Which operators carry a lower bound: 5 electrons in 6 orbitals of the radical cation of alane

AlH₃⁺, the radical cation of alane (SMILES [AlH3]). Bond lengths in Å: Al–H2, Al–H3, Al–H4 1.60. We keep 5 electrons in 6 localized ROHF/def2-SVP orbitals of the doublet, and freeze the other 10. Filled in the mean field: 1 = σ(H3–Al–H4), 2 = σ(Al–H2). Half filled: 3 = σ′(H3–Al–H4). Empty: 4 = p(Al), 5 = σ*(Al–H3), 6 = σ*(Al–H2).

Let a_p and b_p remove an up and a down electron from orbital p, and E_pq = a_p†a_q + b_p†b_q. Then H = Σ h_pq E_pq + ½ Σ (pq|rs) (E_pq E_rs − δ_qr E_ps) is defined by these rounded integrals, with h_pq = h_qp and (pq|rs) = (qp|rs) = (rs|pq). Any others are set to zero. That can drop small repulsion integrals. With that and the rounding, this H is only a model of the active space. Energies are in millihartree.
h11 = −1995, h22 = −1937, h33 = −1900, h44 = −1538, h55 = −1395, h66 = −1430, h12 = −68, h15 = −17, h16 = −44, h25 = −18, h26 = 4, h35 = −21, h56 = −53
(11|11) = 407, (11|22) = 235, (11|33) = 408, (11|44) = 287, (11|55) = 354, (11|66) = 257, (22|22) = 545, (22|33) = 229, (22|44) = 280, (22|55) = 260, (22|66) = 465, (33|33) = 427, (33|44) = 271, (33|55) = 356, (33|66) = 250, (44|44) = 312, (44|55) = 278, (44|66) = 279, (55|55) = 382, (55|66) = 268, (66|66) = 435
(13|13) = 176, (14|14) = 27, (15|15) = 52, (16|16) = 17, (24|24) = 20, (25|25) = 14, (26|26) = 114, (34|34) = 8, (35|35) = 66, (36|36) = 9, (45|45) = 21, (46|46) = 26, (56|56) = 21
(11|12) = −5, (11|15) = −7, (11|16) = −18, (11|25) = 10, (11|26) = 36, (11|35) = −25, (11|56) = 7, (22|12) = 12, (22|15) = 10, (22|16) = 40, (22|25) = −5, (22|26) = −102, (22|35) = 24, (33|12) = −7, (33|15) = −31, (33|16) = −19, (33|25) = 11, (33|26) = 35, (33|35) = −37, (33|56) = 12, (44|12) = 11, (44|15) = 23, (44|16) = 15, (44|26) = 29, (44|35) = 14, (44|56) = 6, (55|13) = 86, (55|15) = −28, (55|16) = −5, (55|23) = −7, (55|25) = 16, (55|26) = 29, (55|35) = −58, (55|36) = −12, (55|56) = 23, (66|12) = 8, (66|15) = 11, (66|16) = 31, (66|26) = −90, (66|35) = 18
(12|16) = 7, (12|26) = 8, (12|35) = 8, (13|15) = −25, (13|23) = −10, (13|25) = 23, (13|35) = −70, (13|36) = −17, (13|56) = 35, (14|24) = 13, (14|45) = 17, (14|46) = 17, (15|23) = 6, (15|35) = 41, (15|36) = 11, (15|56) = −5, (16|35) = 15, (23|35) = 7, (23|36) = 5, (24|45) = 7, (24|46) = 20, (25|35) = −11, (25|56) = 15, (34|45) = 6, (35|36) = 11, (35|56) = −16, (45|46) = 10

E₀ is the lowest energy of this finite-basis H for 5 electrons with total spin 1/2. ⟨H⟩ is linear in the moments γ_pq = ⟨E_pq⟩ and Γ(pq|rs) = ⟨E_pq E_rs⟩ − δ_qr γ_ps, the spin-free one- and two-electron reduced density matrices (RDMs). As H is real, we can take the state to be real, with γ_pq = γ_qp and Γ(pq|rs) = Γ(rs|pq) = Γ(qp|sr). Minimizing ⟨H⟩ over all values of the moments that meet a chosen set of necessary conditions is a semidefinite program, and gives a lower bound (the variational 2-RDM method, or bootstrap).

Our operators are the excitations E_pq, the triplet excitations M_pq = √6 b_p†a_q, the singlet pairs S_pq = b_q a_p + b_p a_q, the triplet pairs T_pq = √6 a_q a_p, the hole pairs S† and T†, and c_p = √2 a_p and c†. The square roots only clear fractions. Averaging a state over all directions of its spin leaves γ and Γ unchanged, so we always do so, for trial states too. Then γ and Γ determine the averages of our operators' products. Normal ordering gives
⟨E_pq†E_rs⟩ = δ_pr γ_qs + Γ(qp|rs)
⟨M_pq†M_rs⟩ = 3δ_pr γ_qs − Γ(qp|rs) − 2Γ(qs|rp)
⟨S_pq†S_rs⟩ = Γ(pr|qs) + Γ(ps|qr)
⟨T_pq†T_rs⟩ = Γ(pr|qs) − Γ(ps|qr)

The N-representability conditions that we impose are:
- Sum rules, two for the number of electrons and one for the total spin: Σ γ_pp = 5, Σ_r Γ(pq|rr) = 4γ_pq and Σ Γ(pq|qp) = −4.
- Box bounds: 0 ≤ γ_pp ≤ 2, 0 ≤ Γ(pp|qq) ≤ 4, and any other γ is within ±1 and Γ within ±2.
- ⟨A†A⟩ ≥ 0 for each single operator A above.
- The square O†O has ⟨O†O⟩ ≥ 0 for every real combination O of the operators in a chosen basis, so that their moment matrix ⟨A†B⟩ is positive semidefinite. It has a block for each type of operator, and the constant 1 counts as type E. Complete blocks give the P (S, T), Q (S†, T†) and G (E, M) conditions.

This H is small enough to diagonalize, so we do that first. To make a trial state, we take the main kets of the exact lowest state, and optimize and round their amplitudes. This trial state, which we don't normalize, gives an upper bound. In its kets, pq creates the singlet pair a_p†b_q† + a_q†b_p†, pp creates a_p†b_p†, and a lone p creates a_p†.
ψ = 100|11 22 3⟩ + 29|11 33 2⟩ − 23|22 33 1⟩ − 11|11 66 3⟩ − 7|11 33 6⟩ − 7|22 35 1⟩ − 6|22 55 3⟩ + 5|11 35 2⟩ + 5|22 55 1⟩ − 4|12 33 5⟩ + 4|16 33 2⟩ − 4|22 33 5⟩ + 3|13 22 5⟩ − 3|22 44 3⟩ + 3|33 66 1⟩ + 2|11 22 5⟩ − 2|11 23 6⟩ − 2|11 44 3⟩ − 2|11 55 2⟩ + 2|12 44 3⟩ − 2|15 33 2⟩ − 2|22 36 1⟩ + 2|26 33 1⟩ − |11 35 6⟩ + |13 55 2⟩ + |22 56 1⟩ − |33 44 2⟩ − |33 55 2⟩ + |35 66 1⟩
Its energy is U ≈ −6807.547, and its correlation energy, counted from its first ket, is 34. The orbitals hold 1.92, 1.89, 1.12, 0.00, 0.03 and 0.03 electrons, each rounded separately. By the gap we mean U minus the lower bound, and by a gain or loss a rise or fall of the lower bound. We also use E₀ to judge our progress and decide when to stop.

We start with all 157 operators in the basis. The bound is then −6816.38, and the gap is 8.83. Adding the T1 and T2 conditions as well, ⟨O†O + OO†⟩ ≥ 0 for every cubic O, would leave 2.991. The question is which of our operators the bound needs, if we let the gap grow to a limit of about 24.4. Choices are made before rounding, and ties or very near ties are broken arbitrarily. Gains, losses and computed bounds follow from the rounded gaps, so a very small gain or loss shows as zero. Moments, matrix entries, weights and other diagnostics are each rounded from unrounded values, so they can disagree in the last digits, or show as zero when small. Numbers are computed in floating point unless they are called proved. Proved bounds are rounded outwards, and the windows between them come from the printed numbers, as do percentages. By the minimizer we mean the optimal moments, taken near their analytic centre if they aren't unique.

Leaving aside the smallest blocks:
block | operators | gap without it | gap with no other block
E | 37 | 21.62 | 113.1
M | 36 | 13.10 | 992
S | 21 | 14.86 | 2078
S† | 21 | 58.2 | 2414
T | 15 | 13.91 | 8476
T† | 15 | 8.83 | 8325

The dual solution is a certificate: it writes ⟨H⟩ as the bound plus nonnegative terms, such as weighted squares. A term's slack is its value in ψ, so the slacks add up to the gap and show where the bound, or ψ, falls short. In a tight certificate, an operator's square can therefore have a large weight only if the operator nearly annihilates ψ. A certificate's split into squares isn't unique, so squares that we quote in different places can come from different splits.

These are some of the certificate's main squares:
weight | operator | slack
139 | S13† − 0.16 S35† − 0.15 S23† − 0.07 S36† + … | 0.7
122 | S15 + 0.79 S35 − 0.27 S55 − 0.14 S13 + … | 0.2
66 | S22† − 0.39 S26† + 0.15 S16† + 0.12 S66† + … | 0.4
55 | M26 − 0.2 M66 + 0.2 M22 − 0.18 M25 + … | 0.3
46 | E35 − 0.75 E13 − 0.56 E25 − 0.34 E11 + … | 0.5
46 | M15 + 0.69 M35 − 0.19 M55 − 0.15 M44 + … | 0.7
45 | E26 − 0.55 E22 − 0.43 E16 − 0.39 E66 + … | 0.5
To see why S13† and S35† go together, note that S13†|22 35 1⟩ = −S35†|11 22 3⟩ and S13†|13 22 5⟩ = 2 S35†|11 22 3⟩. In ψ, |22 35 1⟩, |13 22 5⟩ and |11 22 3⟩ have amplitudes −7, 3 and 100, so they cancel in S13† − 0.13 S35†. Its square averages to 0.0048 in ψ, against 0.021 for S13† alone.
Note that S35|22 35 1⟩ = −2 S13|11 22 3⟩ and S35|13 22 5⟩ = S13|11 22 3⟩. In ψ, |22 35 1⟩, |13 22 5⟩ and |11 22 3⟩ have amplitudes −7, 3 and 100, so they cancel in S35 − 0.17 S13. Its square averages to 0.017 in ψ, against 0.040 for S35 alone.
Note that S22†|11 66 3⟩ = S66†|11 22 3⟩. These kets have amplitudes −11 and 100 in ψ, so they cancel in S22† + 0.11 S66†. Its square averages to 0.023 in ψ, against 0.063 for S22† alone.

We first remove the whole of blocks T†, c and c†, which leaves a gap of 8.83. We then try removing each operator in turn, and drop E14, E42, E43, E44, M34, M43, M52, M56, S14, S24, S34, S45, S46, S14†, S24†, S34†, S45†, S46†, T14, T23, T24, T34, T45 and T46, which add little. That leaves a gap of 8.95. From here we remove one operator at a time. Removing an operator is like adding an infinite ε to its diagonal entry in the moment matrix. As ε grows, the bound falls at the rate Z, the operator's diagonal entry in the certificate's Gram matrix. But Z shrinks as other operators take over, at first over the range r = −Z/(dZ/dε). So Zr is a rough guide to the loss. It is usually too low, and far too low if the others can't take over fully. One extra solve gives Z and r for every operator, from the interior-point solver's Hessian on the central path at a barrier weight of gap/200. The first time, we try every removal by solving again. After that we try the four with the least Zr, five at random, and those that lost least when last tried. We take the one that loses least, and the tables show it with a random sample of the others that we tried.

Next we remove these, with the gap after each: E41 → 8.98; M61 → 9.02; M65 → 9.04; M13 → 9.09; T56 → 9.13; M45 → 9.18; M54 → 9.21; M64 → 9.22; M46 → 9.22; S15† → 9.27; T36 → 9.33; E46 → 9.39.

With 94 operators left, the gap is 9.39. We try 11 removals, and show 8.
operator | Z | r | Zr | loss
E21 | 2.4 | 0.082 | 0.20 | 0.31
E24 | 4.3 | 0.033 | 0.14 | 0.10
E63 | 0.092 | 1.0 | 0.092 | 0.10
M12 | 3.8 | 0.075 | 0.29 | 0.41
M36 | 1.2 | 0.093 | 0.11 | 0.19
M44 | 15 | 0.17 | 2.6 | 141.3
M55 | 2.5 | 0.040 | 0.10 | 0.11
S25† | 1.8 | 0.29 | 0.52 | 0.71
We remove E63, which moves an electron from σ′(H3–Al–H4) to σ*(Al–H2).

With 93 operators left, the gap is 9.49. We try 10 removals, and show 9.
operator | Z | r | Zr | loss
E24 | 4.3 | 0.033 | 0.14 | 0.10
E25 | 21 | 0.056 | 1.2 | 2.26
E31 | 5.5 | 0.40 | 2.2 | 3.44
E33 | 8.4 | 0.083 | 0.70 | 4.49
E45 | 3.1 | 0.025 | 0.078 | 0.10
E66 | 15 | 0.017 | 0.26 | 0.54
M35 | 22 | 0.078 | 1.7 | 1.77
M36 | 1.3 | 0.10 | 0.13 | 0.22
M55 | 2.6 | 0.042 | 0.11 | 0.11
We remove E24, which moves an electron from p(Al) to σ(Al–H2). That makes the constant matter more: its loss rises from 0.60 to 0.89.
The new minimizer has Γ(24|45) = −0.011 (0.000 in ψ; coefficient 14 in ⟨H⟩, counting every term with this moment), Γ(24|43) = −0.014 (0.000 in ψ; coefficient 0 in ⟨H⟩), Γ(45|54) = −0.011 (0.000 in ψ; coefficient 21 in ⟨H⟩), γ44 = 0.0146, Γ(24|42) = −0.003, Γ(34|43) = −0.002 and Γ(34|45) = −0.001. For O = E24 + E54 + 0.7 E34,
⟨O†O⟩ = [γ44 + Γ(24|42)] + [γ44 + Γ(45|54)] + 0.49[γ44 + Γ(34|43)] + 2Γ(24|45) + 1.4Γ(24|43) + 1.4Γ(34|45) = 0.012 + 0.004 + 0.006 − 0.022 − 0.020 − 0.001 = −0.021, against 0.0063 in ψ.

With 92 operators left, the gap is 9.59. We try 12 removals, and show 7.
operator | Z | r | Zr | loss
E61 | 0.11 | 1.2 | 0.13 | 0.11
M15 | 32 | 0.067 | 2.1 | 11.54
M23 | 0.39 | 0.53 | 0.21 | 0.24
M36 | 1.3 | 0.092 | 0.12 | 0.21
M55 | 2.5 | 0.041 | 0.10 | 0.13
S16† | 7.2 | 0.029 | 0.21 | 0.25
T26 | 70 | 0.076 | 5.3 | 2.21
We remove E61, which moves an electron from σ(H3–Al–H4) to σ*(Al–H2).

Next we remove these, with the gap after each: E45 → 9.81; M55 → 9.93; T12 → 10.09.

With 88 operators left, the gap is 10.09. We try 14 removals, and show 7.
operator | Z | r | Zr | loss
E36 | 4.1 | 0.049 | 0.20 | 0.26
E56 | 7.5 | 0.038 | 0.29 | 0.28
E66 | 19 | 0.021 | 0.40 | 0.59
M11 | 10 | 0.23 | 2.3 | 2.90
M25 | 4.1 | 0.12 | 0.49 | 28.1
M36 | 1.1 | 0.093 | 0.10 | 0.21
M66 | 5.0 | 0.042 | 0.21 | 0.25
We remove M36, which moves an electron from σ*(Al–H2) to σ′(H3–Al–H4) and flips its spin.
The new minimizer has Γ(46|64) = −0.016 (0.000 in ψ; coefficient 26 in ⟨H⟩) and Γ(44|44) = 0.013 (0.004 in ψ). For A = M44, B = M66 and C = M36,
⟨A†A⟩ = 3γ44 − 3Γ(44|44) = 0.008
⟨A†B⟩ = −Γ(44|66) − 2Γ(46|64) = 0.012, ⟨B†B⟩ = 3γ66 − 3Γ(66|66) = 0.030
⟨A†C⟩ = −2Γ(34|46) − Γ(36|44) = −0.024, ⟨B†C⟩ = −3Γ(36|66) = 0.016, ⟨C†C⟩ = 3γ66 − 2Γ(33|66) − Γ(36|63) = 0.078
So O = A − 0.5B + 0.4C has ⟨O†O⟩ = −0.010, against 0.0033 in ψ.

Next we remove these, with the gap after each: E34 → 10.47; E15 → 10.68.

With 85 operators left, the gap is 10.68. We try 12 removals, and show 7.
operator | Z | r | Zr | loss
E21 | 2.5 | 0.087 | 0.22 | 0.58
E56 | 10 | 0.044 | 0.44 | 0.51
M42 | 0.054 | 3.2 | 0.17 | 0.27
M62 | 0.66 | 1.9 | 1.3 | 1.48
M66 | 4.7 | 0.043 | 0.20 | 0.31
S25 | 7.8 | 0.044 | 0.34 | 6.19
S36 | 15 | 0.077 | 1.2 | 0.89
We remove M42, which moves an electron from σ(Al–H2) to p(Al) and flips its spin.
The new minimizer has Γ(12|44) = 0.015 (−0.003 in ψ; coefficient 22 in ⟨H⟩) and Γ(14|24) = −0.09 (−0.04 in ψ; coefficient 26 in ⟨H⟩). For A = M14, B = M24, C = M41 and D = M42,
⟨A†A⟩ = 3γ44 − 2Γ(11|44) − Γ(14|41) = 0.045
⟨A†B⟩ = −2Γ(12|44) − Γ(14|42) = −0.021, ⟨B†B⟩ = 3γ44 − 2Γ(22|44) − Γ(24|42) = 0.062
⟨A†C⟩ = −3Γ(14|14) = 0.327, ⟨B†C⟩ = −3Γ(14|24) = 0.26, ⟨C†C⟩ = 3γ11 − 2Γ(11|44) − Γ(14|41) = 5.54
⟨A†D⟩ = −3Γ(14|24) = 0.26, ⟨B†D⟩ = −3Γ(24|24) = 0.19, ⟨C†D⟩ = 3γ12 − 2Γ(12|44) − Γ(14|42) = 0.42, ⟨D†D⟩ = 3γ22 − 2Γ(22|44) − Γ(24|42) = 5.32
So O = A + 0.7B − 0.1C − 0.07D has ⟨O†O⟩ = −0.023, against 0.032 in ψ.

Next we remove these, with the gap after each: S16† → 11.23; S23 → 11.51.

With 82 operators left, the gap is 11.51. We try 12 removals, and show 9.
operator | Z | r | Zr | loss
E21 | 2.3 | 0.092 | 0.21 | 0.59
E35 | 56 | 0.15 | 8.4 | 26.2
E51 | 0.36 | 1.1 | 0.40 | 0.44
M23 | 0.38 | 0.64 | 0.24 | 0.37
M31 | 0.31 | 1.4 | 0.43 | 1.13
M66 | 4.4 | 0.047 | 0.21 | 0.42
S22 | 1.6 | 1.7 | 2.7 | 3.30
S44 | 35 | 0.17 | 6.0 | 208.9
T13 | 0.066 | 3.4 | 0.22 | 0.37
We remove T13, which takes a triplet pair from σ(H3–Al–H4) and σ′(H3–Al–H4). That makes E11 matter more: its loss rises from 10.84 to 17.81.
The new minimizer has Γ(15|51) = 0.002 (−0.022 in ψ; coefficient 52 in ⟨H⟩) and Γ(11|55) = 0.018 (0.031 in ψ). For A = T15, B = T35 and C = T13,
⟨A†A⟩ = Γ(11|55) − Γ(15|51) = 0.017
⟨A†B⟩ = Γ(13|55) − Γ(15|53) = −0.006, ⟨B†B⟩ = Γ(33|55) − Γ(35|53) = 0.006
⟨A†C⟩ = Γ(11|35) − Γ(13|51) = 0.25, ⟨B†C⟩ = Γ(13|35) − Γ(15|33) = 0.12, ⟨C†C⟩ = Γ(11|33) − Γ(13|31) = 3.51
So O = A + 0.9B − 0.1C has ⟨O†O⟩ = −0.025, against 0.025 in ψ.

Next we remove these, with the gap after each: M23 → 12.21; E21 → 12.48; M41 → 12.95.

With 78 operators left, the gap is 12.95. We try 11 removals, and show 9.
operator | Z | r | Zr | loss
E23 | 4.3 | 0.18 | 0.77 | 2.12
E56 | 10 | 0.049 | 0.49 | 0.55
E64 | 10 | 0.051 | 0.51 | 39.9
M14 | 4.3 | 0.064 | 0.28 | 0.27
M24 | 2.2 | 0.081 | 0.18 | 0.27
M32 | 0.20 | 1.2 | 0.24 | 0.61
M66 | 5.2 | 0.049 | 0.25 | 0.57
S33 | 2.3 | 2.0 | 4.6 | 5.67
S44† | 0.52 | 3.7 | 1.9 | 2.22
We remove M14, which moves an electron from p(Al) to σ(H3–Al–H4) and flips its spin. That makes the constant matter more: its loss rises from 2.97 to 4.93.
The new minimizer has Γ(12|44) = 0.048 (0.00 in ψ; coefficient 22 in ⟨H⟩), Γ(11|44) = 0.042 (0.00 in ψ), γ44 = 0.022, Γ(14|41) = −0.021, Γ(14|42) = −0.023, Γ(22|44) = 0 and Γ(24|42) = 0. For O = M14 + 0.7 M24,
⟨O†O⟩ = [3γ44 − 2Γ(11|44) − Γ(14|41)] + 0.49[3γ44 − 2Γ(22|44) − Γ(24|42)] − 1.4[2Γ(12|44) + Γ(14|42)] = 0.003 + 0.032 − 0.102 = −0.067, against 0.016 in ψ.

Next we remove these, with the gap after each: M24 → 13.22; M66 → 13.63.

With 75 operators left, the gap is 13.63. We try 15 removals, and show 8.
operator | Z | r | Zr | loss
E13 | 38 | 0.42 | 16 | 19.3
E51 | 0.43 | 1.0 | 0.43 | 0.51
E62 | 1.5 | 0.48 | 0.72 | 1.39
E65 | 12 | 0.057 | 0.68 | 1.30
M12 | 6.4 | 0.15 | 1.0 | 0.90
M32 | 0.21 | 1.2 | 0.25 | 0.62
S36 | 8.8 | 0.062 | 0.55 | 0.52
S25† | 2.5 | 0.59 | 1.5 | 2.94
We remove E51, which moves an electron from σ(H3–Al–H4) to σ*(Al–H3).

With 74 operators left, the gap is 14.14. We try 13 removals, and show 6.
operator | Z | r | Zr | loss
E12 | 17 | 0.12 | 2.0 | 3.64
E56 | 6.5 | 0.044 | 0.29 | 14.29
M12 | 6.3 | 0.16 | 1.0 | 0.89
M32 | 0.22 | 1.2 | 0.26 | 0.66
M33 | 0.34 | 1.1 | 0.37 | 1.08
S36 | 8.3 | 0.058 | 0.48 | 0.49
We remove S36, which takes a singlet pair from σ′(H3–Al–H4) and σ*(Al–H2).
The new minimizer has Γ(34|64) = −0.050 (0.00 in ψ; coefficient 0 in ⟨H⟩), Γ(33|66) = 0.02, Γ(36|63) = −0.02 and Γ(44|44) = 0.02. For O = S36 + 0.8 S44,
⟨O†O⟩ = [Γ(33|66) + Γ(36|63)] + 1.28Γ(44|44) + 3.2Γ(34|64) = 0.000 + 0.026 − 0.160 = −0.134, against 0.024 in ψ.

With 73 operators left, the gap is 14.63. We try 14 removals, and show 7.
operator | Z | r | Zr | loss
1 | 316 | 0.0054 | 1.7 | 5.97
E55 | 21 | 0.039 | 0.82 | 27.8
M12 | 6.6 | 0.17 | 1.1 | 1.06
M26 | 33 | 0.077 | 2.5 | 16.1
M32 | 0.21 | 1.2 | 0.25 | 0.65
M62 | 0.66 | 2.1 | 1.4 | 1.90
M63 | 0.15 | 3.8 | 0.57 | 1.33
We remove M32, which moves an electron from σ(Al–H2) to σ′(H3–Al–H4) and flips its spin.

Next we remove M33, which leaves a gap of 16.00.

With 71 operators left, the gap is 16.00. We try 12 removals, and show 8.
operator | Z | r | Zr | loss
M11 | 12 | 0.26 | 3.1 | 16.3
M63 | 0.14 | 3.5 | 0.49 | 0.93
S15 | 105 | 0.27 | 28 | 282.2
S25 | 7.6 | 0.070 | 0.53 | 6.66
S56 | 8.0 | 0.059 | 0.47 | 60.6
S22† | 71 | 0.48 | 34 | 10.36
S23† | 4.5 | 0.14 | 0.63 | 6.77
S35† | 5.8 | 1.0 | 5.8 | 9.09
We remove M63, which moves an electron from σ′(H3–Al–H4) to σ*(Al–H2) and flips its spin.

With 70 operators left, the gap is 16.93. We try 11 removals, and show 8.
operator | Z | r | Zr | loss
E11 | 15 | 0.11 | 1.7 | 23.2
E23 | 4.4 | 0.18 | 0.79 | 1.67
E26 | 63 | 0.020 | 1.3 | 8.44
E52 | 0.43 | 1.4 | 0.60 | 0.98
M12 | 6.1 | 0.16 | 1.0 | 0.76
M22 | 4.3 | 0.25 | 1.1 | 0.96
M53 | 0.22 | 2.9 | 0.64 | 1.06
S23† | 5.1 | 0.11 | 0.56 | 6.80
We remove M12, which moves an electron from σ(Al–H2) to σ(H3–Al–H4) and flips its spin. That makes E11 matter more: its loss rises from 23.2 to 37.9.
The new minimizer has Γ(12|21) = −1.58 (−1.81 in ψ; coefficient 0 in ⟨H⟩) and Γ(11|12) = 0.17 (0.07 in ψ; coefficient −10 in ⟨H⟩). For A = M11, B = M12, C = M22 and D = M21,
⟨A†A⟩ = 3γ11 − 3Γ(11|11) = 0.40
⟨A†B⟩ = 3γ12 − 3Γ(11|12) = −0.014, ⟨B†B⟩ = 3γ22 − 2Γ(11|22) − Γ(12|21) = 0.43
⟨A†C⟩ = −Γ(11|22) − 2Γ(12|21) = −0.042, ⟨B†C⟩ = −3Γ(12|22) = −0.502, ⟨C†C⟩ = 3γ22 − 3Γ(22|22) = 0.58
⟨A†D⟩ = −3Γ(11|12) = −0.519, ⟨B†D⟩ = −3Γ(12|12) = −0.039, ⟨C†D⟩ = 3γ12 − 3Γ(12|22) = 0.003, ⟨D†D⟩ = 3γ11 − 2Γ(11|22) − Γ(12|21) = 0.68
So O = A + B + 0.9C + 0.7D has ⟨O†O⟩ = −0.15, against 0.13 in ψ.

Next we remove these, with the gap after each: E52 → 18.64; M53 → 19.52; M31 → 20.55.

With 66 operators left, the gap is 20.55. We try 12 removals, and show 7.
operator | Z | r | Zr | loss
E32 | 1.3 | 0.59 | 0.77 | 1.50
E56 | 6.7 | 0.11 | 0.74 | 19.5
M22 | 1.8 | 0.59 | 1.1 | 1.34
S12 | 1.5 | 2.5 | 3.8 | 5.17
S25 | 8.2 | 0.087 | 0.71 | 7.10
S35 | 80 | 0.25 | 20 | 34.8
S56† | 0.68 | 3.1 | 2.1 | 2.88
We remove M22, which flips the spin in σ(Al–H2). That makes E22 matter more: its loss rises from 16.6 to 23.8.
The new minimizer has Γ(12|25) = −0.285 (−0.05 in ψ; coefficient 0 in ⟨H⟩), γ22 = 1.68, γ55 = 0.042, Γ(11|55) = 0.013, Γ(15|22) = 0.220, Γ(15|51) = 0.013 and Γ(22|22) = 1.43. For O = M15 − 0.4 M22,
⟨O†O⟩ = [3γ55 − 2Γ(11|55) − Γ(15|51)] + 0.16[3γ22 − 3Γ(22|22)] + 0.8[2Γ(12|25) + Γ(15|22)] = 0.087 + 0.120 − 0.280 = −0.073, against 0.074 in ψ.

Next we remove these, with the gap after each: M62 → 23.05; M51 → 24.11.

Every removal that we try now would take the gap past our limit, so we stop. A check of all the removals shows that the cheapest, of E32, would raise it to 25.46. We end with these 63 operators, for which the bound is −6831.66 and the gap is 24.11:
Block E: all but E14, E15, E21, E24, E34, E41, E42, E43, E44, E45, E46, E51, E52, E61 and E63
Block M: M11, M15, M16, M21, M25, M26, M35, M44
Block S: all but S14, S23, S24, S34, S36, S45 and S46
Block S†: all but S14†, S15†, S16†, S24†, S34†, S45† and S46†
Block T: T15, T16, T25, T26, T35

Losses don't add. Two operators that can stand in for each other lose more together than the sum, and two that need each other lose less. We try a random 40 of the 1152 pairs that share an orbital or a block. These are the three that lose most relative to the sum, the two that lose least, and two more at random:
A | B | without A | without B | without both
E12 | S13† | 36.0 | 36.3 | 111.8
E23 | S36† | 2.76 | 3.93 | 6.0
E35 | M35 | 83.6 | 28.0 | 161.9
E36 | E54 | 12.6 | 39.7 | 52.4
M35 | S13 | 28.0 | 13.0 | 148.8
S13 | S13† | 13.0 | 36.3 | 447
S36† | T16 | 3.93 | 3.96 | 6.3

The sum-of-squares certificate for the conditions that we chose, rounded to rational numbers and verified in exact arithmetic, proves E₀ ≥ −6831.67. These are some of its main squares:
weight | operator | slack
158 | E26 − 0.24 E22 − 0.22 E16 + 0.2 + … | 0.9
147 | S13† − 0.21 S35† − 0.13 S23† − 0.08 S36† + … | 2.3
92 | S15 + 0.69 S35 − 0.23 S55 − 0.16 S13 + … | 1.0
72 | E35 − 0.57 E25 − 0.55 E13 + 0.33 + … | 0.8
69 | S22† − 0.48 S26† + 0.14 S66† − 0.13 S12† + … | 0.7
38 | E66 + 0.94 E22 + 0.64 E12 − 3.22 + … | 0.9
Since E26 takes an electron from the nearly empty σ*(Al–H2), it nearly annihilates ψ, and its square averages to only 0.027 there.

With the trial state, we have proved −6831.67 ≤ E₀ ≤ −6807.54, a window of 24.13, or 71% of ψ's correlation energy. Our earlier diagonalization gave E₀ ≈ −6809.32, so the lower bound is off by 22.35 and the upper by 1.78.